Binary alloy on the compressed body-centred tetragonal lattice, with V₁, V₂, V₃ and V₄

The infinite compressed body-centred tetragonal lattice consists of the integer points (x, y, z) with all three coordinates even or all odd, with metric R² = 2x² + 2y² + z². Each site has an occupation n = 0 or 1, and H = Σ V nᵢnⱼ, counting each pair once, with couplings labelled by symmetry class. A solute atom has n = 1, and a host atom n = 0.

class | R² | example | pairs per site
1 | 4 | (0,0,0) to (0,0,2) | 1
2 | 5 | (0,0,0) to (1,1,1) | 4
3 | 8 | (0,0,0) to (2,0,0) | 2
4 | 12 | (0,0,0) to (2,0,2) | 4

Bound the least energy per site E₀ at each concentration θ from 0 to 1/2, for (V₁, V₂, V₃, V₄) = (10, 3, 6, 4), (12, 13, 11, 2), (10, 5, 3, 4), (5, 3, 1, 2), (8, 3, 4, 3) and (4, 2, 2, 1).

With spatial averages θ = ⟨n⟩ and P = ⟨nᵢnⱼ⟩, the energy per site is E = V₁P₁ + 4V₂P₂ + 2V₃P₃ + 4V₄P₄. An inequality that holds in every state of a small cluster can be averaged over all the cluster's symmetry images. That makes it a linear constraint on these moments in any configuration, periodic or not. Below, a, b, c, … are the values on a cluster's sites, in order, and brackets give the classes of their pairs. Coexisting domains of two structures attain the chord between their points (θ, E). Kanamori's method proves a chord to be E₀ by writing E minus the chord as a sum of nonnegative terms.

For (10, 3, 6, 4), E = 10P₁ + 12P₂ + 12P₃ + 16P₄. A search of periodic cells suggests these structures, with moments (θ, P₁, P₂, P₃, P₄):
I: the pure host; (0, 0, 0, 0, 0); E = 0
II: solute atoms only where 3x + 3y + 2z ≡ 0 mod 12 (6-site cell, space group Cmmm); (1/6, 0, 0, 0, 0); E = 0
III: solute atoms only at (0,0,0), with periods (1,1,1), (−1,−1,3), (−2,2,2) (4-site cell, space group C2/m); (1/4, 0, 1/16, 0, 0); E = 3/4
IV: solute atoms only where 3x + 3y + 2z ≡ 0, 4 mod 12 (6-site cell, space group Cmmm); (1/3, 1/6, 1/12, 0, 0); E = 8/3
V: solute atoms only where x − y ≡ 0 mod 4 (2-site cell, space group Cmmm); (1/2, 1/2, 1/4, 0, 0); E = 8

Chord I–II is exact, as E = 10P₁ + 12P₂ + 12P₃ + 16P₄ ≥ 0.
On the octahedron a (0,0,0), b (2,0,0), c (1,−1,1), d (1,1,1), e (0,0,2), f (2,0,2) [ae, bf in class 1; ac, ad, bc, bd, ce, cf, de, df in 2; ab, cd, ef in 3; af, be in 4], the integer N = a+b+c+d+e+f has ⟨N⟩ = 6θ and ⟨N²⟩ = 6θ + 4P₁ + 16P₂ + 6P₃ + 4P₄, so (N−1)(N−2) ≥ 0 gives L₁ = 1 − 6θ + 2P₁ + 8P₂ + 3P₃ + 2P₄ ≥ 0.
Chord II–III is exact, as E − (9θ − 3/2) = (3/2)L₁ + 7P₁ + (15/2)P₃ + 13P₄ ≥ 0.
On the rectangle a (0,0,0), b (2,0,0), c (0,0,2), d (2,0,2) [ac, bd in 1; ab, cd in 3; ad, bc in 4], N = a+b+c+d has ⟨N⟩ = 4θ and ⟨N²⟩ = 4θ + 4P₁ + 4P₃ + 4P₄, so (N−1)(N−2) ≥ 0 gives L₂ = 1 − 4θ + 2P₁ + 2P₃ + 2P₄ ≥ 0.
Chord III–IV is exact, as E − (23θ − 5) = (3/2)L₁ + (7/2)L₂ + (1/2)P₃ + 6P₄ ≥ 0.
On the sites of L₁, N = a+b+c+d+e+f has ⟨N⟩ = 6θ and ⟨N²⟩ = 6θ + 4P₁ + 16P₂ + 6P₃ + 4P₄, so (N−2)(N−3) ≥ 0 gives L₃ = 3 − 12θ + 2P₁ + 8P₂ + 3P₃ + 2P₄ ≥ 0.
Chord IV–V is exact, as E − (32θ − 8) = (7/2)L₂ + (3/2)L₃ + (1/2)P₃ + 6P₄ ≥ 0.

The formation energies E − 50θ are −25/3 (II), −47/4 (III), −14 (IV) and −17 (V). A linear program at fixed θ also bounds E₀, starting from the range that the one-site moment leaves each term alone (Fréchet's inequalities). The table gives its bound at the θ of II, III, IV and V as larger clusters are admitted, and the worst gap there, relative to the 9/2 by which V beats a random arrangement with the same θ, which has E = 25/2.

θ | 1/6 | 1/4 | 1/3 | 1/2 | gap
each term alone (Fréchet) | 0 | 0 | 0 | 0 | 178%
plus L on ≤ 4 sites | 0 | 0 | 5/3 | 5 | 67%
plus L on ≤ 6 sites | 0 | 3/4 | 8/3 | 8 | 0

For (12, 13, 11, 2), E = 12P₁ + 52P₂ + 22P₃ + 8P₄. The candidates are:
I: θ = 0, E = 0
II: θ = 1/6, E = 0
VI: solute atoms only where x + y + z ≡ 0 mod 4 (4-site cell, space group I4/mmm); (1/4, 0, 0, 0, 1/4); E = 2
VII: solute atoms only where x + y + z ≡ 0 mod 3 (3-site cell, space group C2/m); (1/3, 0, 1/12, 0, 1/6); E = 17/3
VIII: solute atoms only where x + y + z ≡ 0, 1 mod 4 (4-site cell, space group I4₁/amd); (1/2, 0, 1/4, 0, 1/2); E = 17

Chord I–II is exact, as E = 12P₁ + 52P₂ + 22P₃ + 8P₄ ≥ 0.
Chord II–VI is exact, as E − (24θ − 4) = 4L₁ + 4P₁ + 20P₂ + 10P₃ ≥ 0.
On the tetrahedron a (0,0,0), b (2,0,0), c (1,−1,1), d (1,1,1) [ac, ad, bc, bd in 2; ab, cd in 3], N = a+b+c+d has ⟨N⟩ = 4θ and ⟨N²⟩ = 4θ + 8P₂ + 4P₃, so (N−1)(N−2) ≥ 0 gives L₄ = 1 − 4θ + 4P₂ + 2P₃ ≥ 0.
Chord VI–VII is exact, as E − (44θ − 9) = 4L₁ + 5L₄ + 4P₁ ≥ 0.
Chord VII–VIII is exact, as E − (68θ − 17) = 4L₃ + 5L₄ + 4P₁ ≥ 0.
The formation energies E − 94θ are −47/3 (II), −43/2 (VI), −77/3 (VII) and −30 (VIII). At θ = 1/2 the linear program's bound, with Fréchet's inequalities always kept, drops from 17 to 13 without L₃ and 33/2 without L₄. No other single L matters there.

For (10, 5, 3, 4), E = 10P₁ + 20P₂ + 6P₃ + 16P₄. The candidates are:
I: θ = 0, E = 0
II: θ = 1/6, E = 0
IX: solute atoms only where z ≡ 0 mod 3 (3-site cell, space group I4/mmm); (1/3, 0, 0, 1/3, 0); E = 2
X: solute atoms only at (0,0,−2), (0,0,0), (1,1,1), (1,3,1), (0,0,4), (0,2,4), with periods (2,2,0), (2,−2,0), (1,1,7) (14-site cell, space group Cmmm); (3/7, 1/14, 1/7, 2/7, 0); E = 37/7
XI: solute atoms only where z ≡ 0, 1 mod 4 (4-site cell, space group P4/nmm); (1/2, 0, 1/4, 1/2, 0); E = 8

Chord I–II is exact, as E = 10P₁ + 20P₂ + 6P₃ + 16P₄ ≥ 0.
Chord II–IX is exact, as E − (12θ − 2) = 2L₁ + 6P₁ + 4P₂ + 12P₄ ≥ 0.
On a (1,1,−1), b (0,0,0), c (2,0,0), d (1,−1,1), e (1,1,1), f (0,0,2), g (2,0,2), k (1,1,3), add these lines, whose means follow the arrows:
  −2(b + c + f + g) − 4(a + k) − 6(d + e) → −28θ
  4(ae + ek) → 8P₁
  2(ab + ac + fk + gk) + bd + be + cd + ce + df + dg + ef + eg → 16P₂
  4de → 4P₃
  4(ad + dk) + bg + cf → 10P₄
Over 2⁸ states the least sum is −8, so L₅ = 4 − 14θ + 4P₁ + 8P₂ + 2P₃ + 5P₄ ≥ 0.
On the sites of L₅, add:
  −2(a + b + c + f + g + k) − 4(d + e) → −20θ
  2(ae + ek) + bf + cg → 6P₁
  ab + ac + bd + be + cd + ce + df + dg + ef + eg + fk + gk → 12P₂
  3de + bc + fg → 5P₃
  2(ad + dk) + bg + cf → 6P₄
Over 2⁸ states the least sum is −5, so L₆ = 5 − 20θ + 6P₁ + 12P₂ + 5P₃ + 6P₄ ≥ 0.
Chord IX–X is exact, as E − ((69/2)θ − 19/2) = (7/4)L₅ + (1/2)L₆ + (17/4)P₄ ≥ 0.
On (0,0,0), (1,1,1), (2,0,2) [ab, bc in 2; ac in 4], (a+b+c−1)(a+b+c−2) ≥ 0 gives L₇ = 1 − 3θ + 2P₂ + P₄ ≥ 0.
Chord X–XI is exact, as E − (38θ − 11) = L₂ + 2L₅ + 2L₇ + 2P₄ ≥ 0.
The formation energies E − 52θ are −26/3 (II), −46/3 (IX), −17 (X) and −18 (XI). At θ = 1/2 the linear program's bound drops from 8 to 31/4 without L₂ and 47/6 without L₇. No other single L matters there.

For (5, 3, 1, 2), E = 5P₁ + 12P₂ + 2P₃ + 8P₄. The candidates are:
I: θ = 0, E = 0
II: θ = 1/6, E = 0
IX: θ = 1/3, E = 2/3
XI: θ = 1/2, E = 4

Chord I–II is exact, as E = 5P₁ + 12P₂ + 2P₃ + 8P₄ ≥ 0.
Chord II–IX is exact, as E − (4θ − 2/3) = (2/3)L₁ + (11/3)P₁ + (20/3)P₂ + (20/3)P₄ ≥ 0.
Chord IX–XI is exact, as E − (20θ − 6) = L₅ + 2L₇ + P₁ + P₄ ≥ 0.
The formation energies E − 27θ are −9/2 (II), −25/3 (IX) and −19/2 (XI). At θ = 1/2 the linear program's bound drops from 4 to 15/4 without L₇. No other single L matters there.

For (8, 3, 4, 3), E = 8P₁ + 12P₂ + 8P₃ + 12P₄. The candidates are:
I: θ = 0, E = 0
II: θ = 1/6, E = 0
III: θ = 1/4, E = 3/4
IV: θ = 1/3, E = 7/3
X: θ = 3/7, E = 32/7
V: θ = 1/2, E = 7

Chord I–II is exact, as E = 8P₁ + 12P₂ + 8P₃ + 12P₄ ≥ 0.
Chord II–III is exact, as E − (9θ − 3/2) = (3/2)L₁ + 5P₁ + (7/2)P₃ + 9P₄ ≥ 0.
On a (0,0,0), b (2,0,0), c (1,1,1), d (0,0,2), e (2,0,2) [ad, be in 1; ac, bc, cd, ce in 2; ab, de in 3; ae, bd in 4], N = a+b+c+d+e has ⟨N⟩ = 5θ and ⟨N²⟩ = 5θ + 4P₁ + 8P₂ + 4P₃ + 4P₄, so (N−1)(N−2) ≥ 0 gives L₈ = 1 − 5θ + 2P₁ + 4P₂ + 2P₃ + 2P₄ ≥ 0.
Chord III–IV is exact, as E − (19θ − 4) = L₂ + 3L₈ + 4P₄ ≥ 0.
On a (0,0,−2), b (2,0,−2), c (1,−1,−1), d (1,1,−1), e (0,0,0), f (2,0,0), g (1,−1,1), k (1,1,1), l (0,0,2), m (2,0,2), o (1,−1,3), p (1,1,3), add:
  −2(a + b + o + p) − 4(c + d + l + m) − 7(e + f + g + k) → −52θ
  2(ae + bf + cg + dk + el + fm + go + kp) → 16P₁
  2(ce + cf + de + df + eg + ek + fg + fk + gl + gm + kl + km) + ac + ad + bc + bd + lo + lp + mo + mp → 32P₂
  5(ef + gk) + 2(cd + lm) + ab + op → 16P₃
  2(af + be + ck + dg + em + fl + gp + ko) → 16P₄
Over 2¹² states the least sum is −12, so L₉ = 3 − 13θ + 4P₁ + 8P₂ + 4P₃ + 4P₄ ≥ 0.
Chord IV–X is exact, as E − ((47/2)θ − 11/2) = L₂ + (3/2)L₉ + 4P₄ ≥ 0.
On the sites of L₈, N = a+b+c+d+e has ⟨N⟩ = 5θ and ⟨N²⟩ = 5θ + 4P₁ + 8P₂ + 4P₃ + 4P₄, so (N−2)(N−3) ≥ 0 gives L₁₀ = 3 − 10θ + 2P₁ + 4P₂ + 2P₃ + 2P₄ ≥ 0.
Chord X–V is exact, as E − (34θ − 10) = L₂ + 3L₁₀ + 4P₄ ≥ 0.
The formation energies E − 40θ are −20/3 (II), −37/4 (III), −11 (IV), −88/7 (X) and −13 (V). At θ = 1/2 the linear program's bound drops from 7 to 6 without L₂ and 75/11 without L₁₀. No other single L matters there.

For (4, 2, 2, 1), E = 4P₁ + 8P₂ + 4P₃ + 4P₄. The candidates are:
I: θ = 0, E = 0
II: θ = 1/6, E = 0
III: θ = 1/4, E = 1/2
IX: θ = 1/3, E = 4/3
XII: solute atoms only where 2x + 2y + z ≡ 0, 1, 4 mod 7 (7-site cell, space group C2/m); (3/7, 0, 1/7, 2/7, 1/14); E = 18/7
V: θ = 1/2, E = 4

Chord I–II is exact, as E = 4P₁ + 8P₂ + 4P₃ + 4P₄ ≥ 0.
Chord II–III is exact, as E − (6θ − 1) = L₁ + 2P₁ + P₃ + 2P₄ ≥ 0.
Chord III–IX is exact, as E − (10θ − 2) = 2L₈ ≥ 0.
Chord IX–XII is exact, as E − (13θ − 3) = L₉ ≥ 0.
Chord XII–V is exact, as E − (20θ − 6) = 2L₁₀ ≥ 0.
The formation energies E − 20θ are −10/3 (II), −9/2 (III), −16/3 (IX), −6 (XII) and −6 (V).

The searches whose results were kept took 0.5 s, with candidate clusters and inequalities already listed.